³⁶Ar in the d5/2–s1/2–d3/2 shell model with pairing and quadrupole forces, spin 0

³⁶Ar is modelled as ten protons and ten neutrons outside an inert ¹⁶O core, in the finite basis of the orbits 0d5/2, 1s1/2 and 0d3/2 at ε = 0, 0.9 and 5.1 MeV. They interact only through isovector pairing of time-reversed states, with G = 0.5 MeV (so that a J = 0 pair in one orbit gains (j + ½)G), and the force −0.4 MeV·(r₁r₂/b²)² P₂(cos θ₁₂) between distinct nucleons, for oscillator orbitals of length b. Bound E, the lowest of the 46 levels with spin I = 0.

Bounds are rounded outwards (lower ones down, upper ones up). Gaps come from the printed numbers.

Diagonal elements of the interaction V, in MeV:
d5/2–d5/2, J = 0…5: −2.62, −0.74, −0.11, 0.46, 0.56, −0.40
d5/2–s1/2, J = 2, 3: 0.16, −0.80 (T = 0) and −0.16, 0.80 (T = 1)
d5/2–d3/2, J = 1…4: −0.87, 0.30, 0.43, −0.40 (T = 0) and −0.70, −0.08, 0.80, −0.16 (T = 1)
s1/2–s1/2, J = 0, 1: −0.50, 0
s1/2–d3/2, J = 1, 2: −0.80, −0.16 (T = 0) and 0.80, 0.16 (T = 1)
d3/2–d3/2, J = 0…3: −1.98, −0.20, 0.59, −0.20
Between J = 0 pairs in d5/2, s1/2, d3/2, V ≈ [−2.62, −2.25, −1.57; −2.25, −0.50, −1.84; −1.57, −1.84, −1.98].

Average over all determinants of protons (d5/2)⁶ (s1/2)² (d3/2)², neutrons (d5/2)⁶ (s1/2)² (d3/2)². Pair counts times means of the unrounded V, isospin 0 then 1, are 21·(−0.160) + 45·0.124 for d5/2–d5/2, 12·(−0.400) + 36·0.400 for d5/2–s1/2, 12·(−0.070) + 36·0.070 for d5/2–d3/2, 3·0 + 3·(−0.500) for s1/2–s1/2, 4·(−0.400) + 12·0.400 for s1/2–d3/2 and 2.5·(−0.196) + 3.5·0.160 for d3/2–d3/2. With Σε = 24, this centroid, taken without regard to spin, is 39.27.

H is the sum over 190 pairs of V + (ε₁ + ε₂)/19, whose lowest eigenvalues, with their (J, T), are at least −5.394 (0, 1), −2.454 (1, 0), −1.781 (3, 0) and −1.685 (2, 1). So E ≥ 190·(−5.394) ≥ −1024.86.

Minimizing ⟨H⟩ over two-body density matrices that obey necessary conditions gives a lower bound. Coupled to good angular momentum, the matrix has 63 entries, with ⟨I²⟩ = 0. D, Q and G require ⟨O†O⟩ ≥ 0 for O = aa, a†a† and a†a, and T1 and T2 require ⟨O†O + OO†⟩ ≥ 0 for a†a†a† and a†a†a, in blocks labelled by the rank and isospin of O. Where a row's optimum clearly violates a block not yet imposed, one is named.
conditions | blocks, largest size | E ≥ | gap | violated eigenvalue | time
D | 10, 5 | −652.08 | 7659% | G(1, 0): −25 | 20 ms
DQ | 20, 5 | 23.90 | 73% | G(1, 0): −0.49 | 30 ms
DG | 22, 8 | 17.49 | 144% | Q(2, 0): −0.19 | 50 ms
DQG | 32, 8 | 28.88 | 17% | T2(1/2, 1/2): −0.049 | 40 ms
+T1 | 45, 22 | 28.88 | 17% | T2(1/2, 1/2): −0.049 | 0.1 s
+T2 | 60, 66 | 30.13 | 2.6% | – | 1 s
From above, diagonalization (640 states, 0.1 s) gives 30.36. So 30.13 ≤ E ≤ 30.36 MeV, with the lower bound from the +T2 row, whose own certificate isn't printed. Gaps to that upper bound are shares of 8.91 MeV, the trial state's gain below the centroid.

In the trial state, the DQG certificate's squares make up its gap of 1.48 MeV (G 63%, Q 37%). Of its 12 G blocks, these matter most. Listed, from unrounded values, are the lowest eigenvalue at the DQ optimum, the MeV lost if the block is dropped, its squares' value in the trial state, and the main transitions in its leading square (where that is well determined).
block | eigenvalue | loss | value | transitions
(1, 0) | −0.49 | 0.57 | 0.23 | –
(3, 0) | −0.45 | 0.37 | 0.37 | 55% d3/2→d5/2, 19% d3/2→d3/2, 12% s1/2→d5/2
(2, 0) | −0.47 | 0.21 | 0.33 | 63% d3/2→d5/2, 12% d3/2→s1/2, 10% s1/2→d3/2
(0, 1) | −0.07 | 0.12 | <0.001 | 50% d5/2→d5/2, 33% d3/2→d3/2, 17% s1/2→s1/2

The orbits' occupations (uncertified), and the number of pairs in the fullest J = 0 isotriplet:
optimum | d5/2 | s1/2 | d3/2 | pairs
DQ | 10.80 | 3.02 | 6.18 | 6.51
DQG | 11.56 | 3.16 | 5.28 | 3.80
+T1 | 11.56 | 3.16 | 5.28 | 3.80
+T2 | 11.70 | 3.31 | 4.99 | 3.42
diagonalization | 11.73 | 3.32 | 4.95 | 3.37

The lowest level of each of these spins, with the same H, has these two lower bounds and upper bound:
I | DQG | +T2 | E ≤
0 | 28.88 | 30.13 | 30.36
2 | 30.02 | 31.31 | 33.00
4 | 33.19 | 34.58 | 37.03
6 | 38.97 | 39.96 | 42.19
8 | 47.66 | 47.67 | 47.68
Above the I = 0 level, I = 2 lies at 0.95 to 2.87, I = 4 lies at 4.22 to 6.90 and I = 6 lies at 9.60 to 12.06 MeV, and I = 8 lies above it too.